Stacking of close-packed layers, with J₁, J₂, J₃ and K

An infinite stack of close-packed layers has each layer in position A, B or C, unlike the one below. Let σᵢ = +1 if the step to layer i is A→B, B→C or C→A, and −1 otherwise. The energy is the sum over i of w = −J₁σᵢ₋₁σᵢ − J₂σᵢ₋₂σᵢ − J₃σᵢ₋₃σᵢ − Kσᵢ₋₅σᵢ₋₃σᵢ₋₂σᵢ. Bound the least energy per layer, E₀, over all sequences, for (J₁, J₂, J₃, K) = (−3, −2, 4, −2), (1, −4, −7, −7) and (1, −4, 3, 4).

Call a layer h if its two neighbours have the same position, and c otherwise. Then σ changes sign exactly at the h layers, so the letters fix every term. A sequence is a walk v → v′ on 16 states, the last four symbols, and w(x) is the cost of appending x. For any function u, u(v′) − u(v) telescopes, so E₀ ≥ min [w + u(v′) − u(v)] over all steps. Any cycle's mean cost is an upper bound, and the best u reaches the minimum mean cycle.

For (−3, −2, 4, −2), no step is cheaper than appending h to cchc, so E₀ ≥ −3 − 2 − 4 − 2 = −11. Let fₖ(v) = min [w + fₖ₋₁(v′)], with f₀ = 0, be the least cost of k steps from v.

v | w(c) | w(h) | f₁ | f₂ | f₃ | f₄ | f₅ | f₆ | f₇
cccc | 3 | −3 | −3 | −6 | −11 | −18 | −21 | −26 | −29
ccch | 3 | −3 | −3 | −8 | −15 | −18 | −23 | −26 | −29
cchc | 11 | −11 | −11 | −18 | −19 | −26 | −29 | −32 | −37
cchh | −5 | 5 | −5 | −12 | −15 | −16 | −23 | −26 | −31
chcc | −1 | 1 | −1 | −6 | −11 | −18 | −21 | −22 | −29
chch | 7 | −7 | −7 | −8 | −15 | −18 | −21 | −26 | −29
chhc | 7 | −7 | −7 | −10 | −11 | −18 | −21 | −26 | −29
chhh | −1 | 1 | −1 | −12 | −15 | −18 | −23 | −26 | −31
hccc | −1 | 1 | −1 | −4 | −7 | −14 | −19 | −22 | −27
hcch | 7 | −7 | −7 | −12 | −19 | −22 | −23 | −30 | −33
hchc | 7 | −7 | −7 | −14 | −15 | −22 | −25 | −28 | −33
hchh | −1 | 1 | −1 | −8 | −11 | −14 | −19 | −22 | −27
hhcc | 3 | −3 | −3 | −10 | −15 | −22 | −25 | −26 | −33
hhch | 3 | −3 | −3 | −4 | −11 | −14 | −19 | −22 | −25
hhhc | 11 | −11 | −11 | −14 | −15 | −22 | −25 | −30 | −33
hhhh | −5 | 5 | −5 | −16 | −19 | −20 | −27 | −30 | −35

Cutting the walk into free pieces of k steps gives E₀ ≥ min fₖ/k = −11, −9, −19/3, −13/2, −29/5, −16/3, −37/7. Karp's algorithm finds the cycle (chchh) = 10H, which gives E₀ ≤ −19/5, leaving gaps of 71%, 51%, 25%, 27%, 20%, 15%, 15%. Gaps are relative to the full range of the energy per layer, from the minimum to the maximum mean cycle, 152/15. Take u = min [fₖ + (19/5)k] over k = 0 to 7. Then no excess Δ = w + u(v′) − u(v) + 19/5 is negative:

v | u | Δ(c) | Δ(h)
cccc | −16/5 | 34/5 | 0
ccch | −4 | 0 | 2/5
cchc | −54/5 | 114/5 | 0
cchh | −22/5 | 0 | 44/5
chcc | −14/5 | 26/5 | 0
chch | −18/5 | 38/5 | 0
chhc | −16/5 | 36/5 | 0
chhh | −22/5 | 0 | 4/5
hccc | −2/5 | 0 | 6/5
hcch | −38/5 | 38/5 | 0
hchc | −34/5 | 74/5 | 0
hchh | −2/5 | 0 | 4/5
hhcc | −34/5 | 66/5 | 0
hhch | 0 | 0 | 2/5
hhhc | −36/5 | 76/5 | 0
hhhh | −42/5 | 0 | 44/5

Δ vanishes along hchh → chhc → hhch → hchc → chch → hchh, which repeats (chchh), the polytype 10H with layers ABCBABACAB, so E₀ = (J₁ + 3J₂ − 3J₃ − K)/5 = −19/5. No other cycle ties. A cheapest fault, …(chchh) chh (chchh)…, pays 2/5 on hhch → hchh. Now vary J₂ alone. As E₀ is concave, certificates at the crossings and limits (not shown) prove the whole table.

a ground state | E₀ | range
(ch) = 4H | 2 + J₂ | J₂ ≤ −23/2
(chchh) = 10H | (3J₂ − 13)/5 | −23/2 ≤ J₂ ≤ −3/2
(chhhh) = 15R | (−19 − J₂)/5 | −3/2 ≤ J₂ ≤ 6
(c) = 3C | 1 − J₂ | J₂ ≥ 6

For (1, −4, −7, −7), no step is cheaper than appending c to ccch, so E₀ ≥ −1 − 4 − 7 − 7 = −19.

v | w(c) | w(h) | f₁ | f₂ | f₃ | f₄ | f₅ | f₆ | f₇ | f₈ | f₉ | f₁₀
cccc | 17 | −17 | −17 | −36 | −39 | −44 | −55 | −58 | −63 | −74 | −85 | −90
ccch | −19 | 19 | −19 | −22 | −27 | −38 | −41 | −46 | −57 | −68 | −73 | −76
cchc | 3 | −3 | −3 | −8 | −19 | −22 | −27 | −38 | −49 | −54 | −57 | −68
cchh | −5 | 5 | −5 | −16 | −33 | −38 | −41 | −46 | −61 | −66 | −69 | −76
chcc | 3 | −3 | −3 | −8 | −19 | −30 | −33 | −38 | −49 | −52 | −59 | −68
chch | −5 | 5 | −5 | −16 | −19 | −24 | −35 | −46 | −51 | −54 | −65 | −70
chhc | −11 | 11 | −11 | −28 | −33 | −36 | −41 | −56 | −61 | −64 | −71 | −84
chhh | 9 | −9 | −9 | −14 | −17 | −36 | −47 | −50 | −55 | −66 | −77 | −80
hccc | 3 | −3 | −3 | −22 | −33 | −36 | −41 | −52 | −55 | −60 | −71 | −82
hcch | −5 | 5 | −5 | −8 | −13 | −28 | −33 | −36 | −43 | −56 | −61 | −64
hchc | −11 | 11 | −11 | −14 | −19 | −30 | −41 | −44 | −49 | −60 | −63 | −70
hchh | 9 | −9 | −9 | −18 | −23 | −26 | −45 | −56 | −59 | −64 | −75 | −86
hhcc | 17 | −17 | −17 | −22 | −25 | −30 | −45 | −50 | −53 | −60 | −73 | −78
hhch | −19 | 19 | −19 | −30 | −33 | −38 | −49 | −60 | −63 | −68 | −79 | −82
hhhc | 3 | −3 | −3 | −22 | −33 | −36 | −41 | −52 | −63 | −66 | −71 | −82
hhhh | −5 | 5 | −5 | −8 | −27 | −38 | −41 | −46 | −57 | −68 | −71 | −76

So E₀ ≥ min fₖ/k = −19, −18, −13, −11, −11, −10, −9, −37/4, −85/9, −9. Karp's algorithm finds the cycle (cchh) = 12R, which gives E₀ ≤ −7, leaving gaps of 50%, 46%, 25%, 17%, 17%, 13%, 8.3%, 9.4%, 10%, 8.3%. Gaps are relative to the full range, 24. Take u = min [fₖ + 7k] over k = 0 to 10. Then no excess Δ = w + u(v′) − u(v) + 7 is negative:

v | u | Δ(c) | Δ(h)
cccc | −22 | 24 | 0
ccch | −12 | 0 | 26
cchc | 0 | 8 | 0
cchh | −12 | 0 | 10
chcc | −2 | 0 | 6
chch | −4 | 0 | 0
chhc | −14 | 0 | 14
chhh | −14 | 16 | 0
hccc | −12 | 0 | 4
hcch | 0 | 2 | 0
hchc | −6 | 0 | 20
hchh | −16 | 18 | 0
hhcc | −10 | 22 | 0
hhch | −18 | 0 | 28
hhhc | −14 | 14 | 0
hhhh | −12 | 0 | 12

Δ vanishes along cchh → chhc → hhcc → hcch → cchh, which repeats (cchh), the polytype 12R with layers ABCACABCBCAB, so E₀ = K = −7. Other cycles, such as (cccchch) = 7H and (cccchchhhhch) = 36R, have no excess either. In all, 17 steps on 16 states lie on such cycles. The largest eigenvalue of their adjacency matrix is the root 1.0777 of x¹² − x⁵ − 1, whose logarithm, 0.075, is the residual entropy per layer. Now vary J₃ alone.

a ground state | E₀ | range
(cch) = 6H | (16 + 3J₃)/3 | J₃ ≤ −49/3
(cchch) = 15R | (3J₃ − 6)/5 | −49/3 ≤ J₃ ≤ −21/2
(cccchch) = 7H | (J₃ − 42)/7 | −21/2 ≤ J₃ ≤ −7
(cchh) = 12R | −7 | −7 ≤ J₃ ≤ 9
(cccchchhch) = 30R | (−26 − J₃)/5 | 9 ≤ J₃ ≤ 11
(chchh) = 10H | (−4 − 3J₃)/5 | 11 ≤ J₃ ≤ 17
(chh) = 9R | 6 − J₃ | J₃ ≥ 17

For (1, −4, 3, 4), no step is cheaper than appending c to chhh, so E₀ ≥ −1 − 4 − 3 − 4 = −12.

v | w(c) | w(h) | f₁ | f₂ | f₃ | f₄
cccc | −4 | 4 | −4 | −8 | −12 | −16
ccch | 2 | −2 | −2 | −6 | −16 | −18
cchc | 2 | −2 | −2 | −8 | −18 | −24
cchh | −4 | 4 | −4 | −14 | −16 | −28
chcc | 4 | −4 | −4 | −10 | −12 | −18
chch | −6 | 6 | −6 | −16 | −22 | −32
chhc | 10 | −10 | −10 | −12 | −24 | −34
chhh | −12 | 12 | −12 | −14 | −16 | −28
hccc | 4 | −4 | −4 | −6 | −10 | −20
hcch | −6 | 6 | −6 | −8 | −14 | −24
hchc | 10 | −10 | −10 | −16 | −26 | −32
hchh | −12 | 12 | −12 | −22 | −24 | −36
hhcc | −4 | 4 | −4 | −8 | −10 | −14
hhch | 2 | −2 | −2 | −14 | −24 | −26
hhhc | 2 | −2 | −2 | −4 | −16 | −26
hhhh | −4 | 4 | −4 | −6 | −8 | −20

So E₀ ≥ min fₖ/k = −12, −11, −26/3, −9. Karp's algorithm finds the cycle (ch) = 4H, which gives E₀ ≤ −8, leaving gaps of 33%, 25%, 5.6%, 8.3%. Gaps are relative to the full range, 12. Take u = min [fₖ + 8k] over k = 0 to 4. Then no excess Δ = w + u(v′) − u(v) + 8 is negative:

v | u | Δ(c) | Δ(h)
cccc | 0 | 4 | 12
ccch | 0 | 10 | 6
cchc | 0 | 10 | 6
cchh | 0 | 2 | 8
chcc | 0 | 12 | 4
chch | 0 | 0 | 8
chhc | −2 | 20 | 0
chhh | −4 | 0 | 24
hccc | 0 | 12 | 4
hcch | 0 | 2 | 14
hchc | −2 | 20 | 0
hchh | −6 | 0 | 22
hhcc | 0 | 4 | 12
hhch | 0 | 8 | 0
hhhc | 0 | 10 | 6
hhhh | 0 | 4 | 12

Δ vanishes along chch → hchc → chch, which repeats (ch), the polytype 4H with layers ABCB, so E₀ = J₂ − K = −8. The only other such cycle, (chh) = 9R, shares no state with it, so there is no residual entropy. Now vary K alone.

a ground state | E₀ | range
(cchh) = 12R | K | K ≤ −4
(cccchchhch) = 30R | (3K − 8)/5 | −4 ≤ K ≤ −3
(chchh) = 10H | (−20 − K)/5 | −3 ≤ K ≤ 0
(ch) = 4H | −4 − K | K ≥ 0